How much charge puts ClC²²⁺'s 1sσ level at −200?

An electron in ℝ³ has H = −½Δ − λ(17/r_A + 6/r_B) in atomic units, with A and B fixed 0.1 apart. 1sσ is the lowest level with axial angular momentum 0. We enclose the coupling λ at which its energy is −200.

Bounds are rounded outwards (lower ones down, upper ones up), and the denominator ⟨P·WP⟩ is rounded down. Gaps come from the printed bounds.

Put ξ = (r_A+r_B)/0.1, η = (r_B−r_A)/0.1 and ψ = e^(−ξ)P(ξ,η). Times 2r_Ar_B, the equation becomes LP = λWP, with W = 2.3ξ + 1.1η ≥ 1.2 and
LP = −(ξ²−1)(P_ξξ − 2P_ξ) − 2ξ(P_ξ − P) − (1−η²)(P_ηη − P) + 2ηP_η.
L is symmetric for the weight e^(−2ξ), under which ξ and η are independent, with ⟨ξ⟩ = 3/2, ⟨ξ²⟩ = 5/2, ⟨ξ³⟩ = 19/4, ⟨ξ⁴⟩ = 21/2, ⟨η²⟩ = 1/3, ⟨η⁴⟩ = 1/5, ⟨η⁶⟩ = 1/7 and ⟨η⁸⟩ = 1/9.

λ is the lowest eigenvalue of this problem, and Temple's bound needs a floor ρ under the second. The values of 1/λ are the eigenvalues of the attraction relative to −½Δ + 200. For one charge Z they are (1/20)Z times 1 (once), 1/2, 1/3, …, from hydrogen's levels at m = 0. By Weyl's inequality, the sum's second is at most A's second plus B's first. So 1/λ₂ ≤ (17/20)(1/2) + (3/10)(1), and ρ = 40/29 will do. Adding the two top ones already gives λ ≥ 20/23.

L acts as
L(1) = 1 + 2ξ − η²,
L(η) = 3η + 2ξη − η³,
L(η²) = −2 + 7η² + 2ξη² − η⁴,
L(ξ) = −2 − ξ + 4ξ² − ξη²,
so P = 15 + ξ + 9η + 4η² has LP = 5 + 29ξ + 27η + 4ξ² + 18ξη + 13η² + 7ξη² − 9η³ − 4η⁴ and WP = 34.5ξ + 16.5η + 2.3ξ² + 21.8ξη + 9.9η² + 9.2ξη² + 4.4η³.
Then ⟨P·LP⟩/⟨P·WP⟩ ≈ 1333.45/1341.93, the mean, is between 0.9936 and 0.9937, so λ ≤ 0.9937. The residual f = LP − 0.99WP is
5 − 5.155ξ + 10.665η + 1.723ξ² − 3.582ξη + 3.199η² − 2.108ξη² − 13.356η³ − 4η⁴.
Averaged over η, f² is about 34.252 − 67.942ξ + 57.132ξ² − 20.186ξ³ + 2.9687ξ⁴, and its exact coefficients give ⟨f²⟩ ≤ 10.5. The variance is at most ⟨f²/W⟩/⟨P·WP⟩, and W ≥ 1.2 puts that under 10.5/(1.2×1341.93) ≤ 0.00653. Temple's bound, mean − variance/(ρ − mean), is λ ≥ 0.9936 − 0.00653/(40/29 − 0.9937) ≥ 0.976.

Goerisch's device recovers what W ≥ 1.2 wastes: for any polynomial w, ⟨f²/W⟩ ≤ 2⟨fw⟩ − ⟨Ww²⟩ + ⟨(f−Ww)²⟩/1.2. From 8.75 at w = 0, the best w of degrees (0,1) in ξ and η gives 5.76 (λ ≥ 0.9824), (1,2) gives 4.60 (λ ≥ 0.9847), (1,4) gives 2.91 (λ ≥ 0.9879), (2,6) gives 2.63 (λ ≥ 0.9885) and (4,8) gives 2.57 (λ ≥ 0.9886).

At w = 0, dropping any term but the 15 from 15 + ξ + 9η + 4η² leaves [0.67, 1.06] without 9η, [0.87, 1.01] without 4η² and [0.972, 0.994] without ξ.

Lehmann's method maximizes Temple's bound over all P of given degrees in ξ and η, still with ρ = 40/29. The small w has the same degrees as P, and the large w, which the gap refers to, one more in ξ and two more in η. Each row raises whichever degree turns out to help more.
degrees | λ ≥ (small w) | λ ≥ (large w) | λ ≤ | gap/λ | time
(0,0) | 0.647 | 0.889 | 1.063 | 18% | 2 ms
(0,1) | 0.892 | 0.955 | 1.003 | 4.8% | 3 ms
(0,2) | 0.9757 | 0.9859 | 0.9932 | 0.74% | 4 ms
(1,2) | 0.9853 | 0.9889 | 0.9923 | 0.34% | 10 ms
(1,3) | 0.99083 | 0.99144 | 0.99188 | 0.044% | 20 ms
(2,3) | 0.99145 | 0.99167 | 0.99185 | 0.018% | 40 ms
(2,4) | 0.991733 | 0.991792 | 0.991836 | 0.0044% | 50 ms
(3,4) | 0.9918115 | 0.9918237 | 0.9918333 | 0.00097% | 0.1 s
(4,4) | 0.9918243 | 0.9918291 | 0.9918331 | 0.00040% | 0.2 s

By scaling, charges 17 and 6 at the distance 0.1λ have the energy (−200)/λ². By the virial theorem, distance times energy falls as they part, so ClC²²⁺ at 0.1 has 1sσ below (−200)/0.991834 ≤ −201.6.